²²Ne in the d5/2–s1/2–d3/2 shell model with a Gaussian force, spin 0

²²Ne is modelled as two protons and four neutrons outside an inert ¹⁶O core, in the finite basis of the orbits 0d5/2, 1s1/2 and 0d3/2 at ε = 0, 0.9 and 5.1 MeV. They interact only through the force v exp(−r₁₂²/b²), for oscillator orbitals of length b, with v = −30, −30, 6 and 6 MeV in triplet-even, singlet-even, triplet-odd and singlet-odd states. Bound E, the lowest of the 216 levels with spin I = 0.

Bounds are rounded outwards (lower ones down, upper ones up). Gaps come from the printed numbers, and each set of other percentages is rounded to sum to 100%, counting any unlisted rest.

Diagonal elements of the interaction V, in MeV:
d5/2–d5/2, J = 0…5: −2.31, −1.21, −0.68, −1.12, −0.30, −2.35
d5/2–s1/2, J = 2, 3: −0.76, −2.32 (T = 0) and −1.28, 0.28 (T = 1)
d5/2–d3/2, J = 1…4: −3.13, −1.85, −0.94, −2.35 (T = 0) and 0.43, −0.17, 0.21, −1.84 (T = 1)
s1/2–s1/2, J = 0, 1: −2.44, −2.44
s1/2–d3/2, J = 1, 2: −2.32, −1.28 (T = 0) and 0.28, −0.76 (T = 1)
d3/2–d3/2, J = 0…3: −1.40, −1.21, −0.35, −1.93
Between J = 0 pairs in d5/2, s1/2, d3/2, V ≈ [−2.31, −0.80, −2.23; −0.80, −2.44, −0.66; −2.23, −0.66, −1.40].

Average over all determinants of protons (d5/2)², neutrons (d5/2)⁴. Pair counts times means of the unrounded V, isospin 0 then 1, are (14/3)·(−1.779) + (31/3)·(−0.561) for d5/2–d5/2. With Σε = 0, this centroid, taken without regard to spin, is −14.10.

H is the sum over 15 pairs of V + (ε₁ + ε₂)/5, whose lowest eigenvalues, with their (J, T), are at least −4.042 (0, 1), −3.957 (1, 0), −2.939 (3, 0) and −2.615 (2, 1). So E ≥ 15·(−4.042) ≥ −60.63. By Yang's bound one pair state holds at most 6·20/(2·24) = 5/2 pairs, so filling the multiplets gives E ≥ (15/2)·(−4.042) + (15/2)·(−3.957) ≥ −60.00.

Minimizing ⟨H⟩ over two-body density matrices that obey necessary conditions gives a lower bound. Coupled to good angular momentum, the matrix has 63 entries, with ⟨I²⟩ = 0 and ⟨T²⟩ ≥ 2. D, Q and G require ⟨O†O⟩ ≥ 0 for O = aa, a†a† and a†a, and T1 and T2 require ⟨O†O + OO†⟩ ≥ 0 for a†a†a† and a†a†a, in blocks labelled by the rank and isospin of O. Where a row's optimum clearly violates a block not yet imposed, one is named. The last row gives up isospin averaging, to fix exactly Z = 2 valence protons.
conditions | blocks, largest size | E ≥ | gap | violated eigenvalue | time
D | 10, 5 | −51.49 | 265% | G(1, 0): −1.4 | 30 ms
DQ | 20, 5 | −51.49 | 265% | G(1, 0): −1.4 | 40 ms
DG | 22, 8 | −28.96 | 45% | T2(3/2, 1/2): −0.12 | 80 ms
DQG | 32, 8 | −28.96 | 45% | T2(3/2, 1/2): −0.12 | 0.1 s
+T1 | 45, 22 | −28.96 | 45% | T2(3/2, 1/2): −0.12 | 0.3 s
+T2 | 60, 66 | −26.17 | 18% | – | 1 s
+sharp Z | 64, 130 | −24.85 | 5.0% | – | 19 s
From above, diagonalization (4,206 states, 0.2 s) gives −24.34. So −24.85 ≤ E ≤ −24.34 MeV, with the lower bound from the +sharp Z row, whose own certificate isn't printed. Gaps to that upper bound are shares of 10.24 MeV, the trial state's gain below the centroid.

In the trial state, the DQG certificate's squares make up its gap of 4.62 MeV (G 70%, D 30%). Of its 12 G blocks, these matter most. Listed, from unrounded values, are the lowest eigenvalue at the DQ optimum, the MeV lost if the block is dropped, its squares' value in the trial state, and the main transitions in its leading square (where that is well determined).
block | eigenvalue | loss | value | transitions
(1, 0) | −1.42 | 5.8 | 0.13 | –
(3, 0) | −0.83 | 1.3 | 0.50 | 28% d3/2→d5/2, 27% d5/2→s1/2, 21% d5/2→d5/2
(2, 0) | −0.83 | 0.78 | 0.36 | 45% d3/2→s1/2, 36% d3/2→d5/2, 10% s1/2→d3/2
(1, 1) | −0.53 | 0.75 | 1.40 | 49% d3/2→d5/2, 18% d5/2→d5/2, 16% s1/2→s1/2
(2, 1) | −0.10 | 0.13 | 0.51 | 43% d3/2→s1/2, 18% d3/2→d5/2, 14% s1/2→d5/2
(3, 1) | −0.06 | 0.0053 | 0.35 | 33% d5/2→d5/2, 29% d5/2→s1/2, 20% s1/2→d5/2

The orbits' occupations (uncertified), and the number of pairs in the fullest J = 0 isotriplet:
optimum | d5/2 | s1/2 | d3/2 | pairs
DQ | 3.85 | 1.42 | 0.73 | 10.00
DQG | 3.76 | 1.52 | 0.72 | 2.13
+T1 | 3.76 | 1.52 | 0.72 | 2.13
+T2 | 3.96 | 1.49 | 0.55 | 1.69
diagonalization | 4.18 | 1.39 | 0.43 | 1.95

The lowest level of each of these spins, with the same H, has these two lower bounds and upper bound:
I | DQG | +T2, proton number fixed exactly | E ≤
0 | −28.96 | −24.85 | −24.34
2 | −28.70 | −24.45 | −23.40
4 | −27.89 | −23.42 | −22.09
6 | −26.21 | −21.61 | −20.24
8 | −23.31 | −18.58 | −17.51
10 | −18.88 | −13.77 | −13.76
These figures can't order I = 2 against I = 0. Above the I = 0 level, I = 4 lies at 0.92 to 2.76, I = 6 lies at 2.73 to 4.61 and I = 8 lies at 5.76 to 7.34 MeV, and I = 10 lies above it too.